O(3) quantum rotors on the kagome bilayer

Each site of the infinite kagome bilayer (one layer directly above the other) has a unit vector n with 3 components, whose squared angular momentum L² has levels l(l + 1). A site has 4 in-plane bonds and 1 interlayer bond.
H = ½ Σ L_i² − 0.2 Σ_in-plane n_i·n_j − 0.6 Σ_interlayer n_i·n_j.
Bound the ground-state energy per site, e.

Bounds are rounded outwards (lower ones down, upper ones up). Gaps come from the printed bounds.

Write the coupling as −0.7n·γn, where the matrix γ has 1/7 on in-plane bonds and 3/7 on interlayer bonds. Then −1 ≤ γ ≤ 1, and dropping L² gives e ≥ −0.7. Next give each bond the share |γ_ij| of its ends' kinetic energy. Its ground state is rotation invariant, and there it is |γ_ij| times the pendulum L² − 1.4 cos θ, with cos θ = n_i·n_j, which is tridiagonal on the zonal harmonics C_l, since cos θ C_l = ((l + 1)C_(l+1) + l C_(l−1))/(2l + 1). Its off-diagonal entries are negative, so putting any positive numbers in place of the C_l bounds it by the least ratio of a row's value to its C_l. Successive ratios C_l/C_(l−1) = 0.211, 0.0896, 0.0522, 1, 1, … give at least −0.2955. The shares add up to ½ per site, so e ≥ −0.148.

Completing a square gives L_i² ≥ div F_i − F_i² for any tangent field F_i. For a matrix B = b(γ), let F_i be the part of (Bn)_i tangent to the sphere, and s = n_i·(Bn)_i. Then L_i² ≥ 2(B_ii − s) + s² − (Bn)_i², and s² − 2s ≥ −1. What is left of H is a quadratic form in unit vectors, which its extreme eigenvalue bounds, so
e ≥ tr b − 1/2 − ½ max(b² + 1.4γ),
with the trace taken per site and the maximum over −1 ≤ γ ≤ 1. Closed walks, with steps u = 1/7 and v = 3/7, give tr γ² = 4u² + v² = 13/49, tr γ³ = 4u³ = 4/343, tr γ⁴ = 28u⁴ + 24u²v² + v⁴ = 325/2401, tr γ⁵ = 60u⁵ + 40u³v² = 60/2401 and tr γ⁶ = 264u⁶ + 420u⁴v² + 60u²v⁴ + v⁶ ≈ 0.0819, while tr γ = 0.
b = 1.25 − 0.56γ has tr b = 1.25 and b² + 1.4γ = 1.5625 + 0.3136γ² ≤ 1.8761, so e ≥ −0.189.
b = 1.268 − 0.599γ − 0.194γ² has tr b ≈ 1.21653 and b² + 1.4γ = 1.607824 − 0.119064γ − 0.133183γ² + 0.232412γ³ + 0.037636γ⁴ ≤ 1.6259, so e ≥ −0.097.
b = 1.25 − 0.561γ − 0.188γ² − 0.098γ³ has tr b ≈ 1.19898 and b² + 1.4γ = 1.5625 − 0.0025γ − 0.155279γ² − 0.034064γ³ + 0.1453γ⁴ + 0.036848γ⁵ + 0.009604γ⁶ ≤ 1.5626, so e ≥ −0.083.
The spherical model's b = √(1.4471 − 1.4γ) has tr b ≥ 1.1540 by Gauss quadrature, so e ≥ −0.070.

From above, independent rotors with |ψ|² = exp(κ cos θ) have ⟨cos θ⟩ = m(κ) = coth κ − 1/κ and energy ¼κm − 0.7m². No κ that was tried goes below 0. Let h = 1.4γn. The Jastrow state |ψ|² = exp(½β Σ n·h) has, by parts, the energy (¼β − ½)⟨n·h⟩. Take β = 0.89. Given the neighbours, n·h has the mean |h|m(β|h|). As m(x)/x falls, |h| ≤ 1.4, and ⟨h²⟩ ≥ 0.52 by Griffiths' inequality, ⟨n·h⟩ ≥ (13/35)m(1.246) ≥ 0.1403, and e ≤ −0.038.

The table collects the lower bounds, by the degree of b. Gaps to −0.038 are relative to the best trial state's |e|, 0.038.
method | e ≥ | gap | seconds
single bonds | −0.148 | 289% | –
degree 1 | −0.189 | 397% | 0.008
degree 2 | −0.097 | 155% | 0.01
degree 3 | −0.083 | 118% | 0.02
degree 5 | −0.073 | 92% | 0.03
degree 8 | −0.070 | 84% | 0.04
square root | −0.070 | 84% | 0.2
So −0.070 ≤ e ≤ −0.038. Second-order perturbation theory gives −(2 × 0.04 + 1/2 × 0.36)/6 ≈ −0.043, which isn't excluded. Spin waves give −0.7 + 1.130 ≈ 0.43, above a trial state.

With the coupling scaled, and the better lower bound's gap relative to the size of the upper bound:
factor | e ≥ (bonds) | e ≥ (square root) | e ≤ | state | gap
1/8 | −0.00256 | −0.00103 | −0.00067 | Jastrow | 54%
1/4 | −0.01016 | −0.00411 | −0.00268 | Jastrow | 53%
1/2 | −0.0400 | −0.0167 | −0.0105 | Jastrow | 59%
2 | −0.491 | −0.303 | −0.143 | product | 112%
4 | −1.393 | −1.041 | −0.827 | product | 26%
16 | −8.12 | −7.19 | −6.84 | product | 5.1%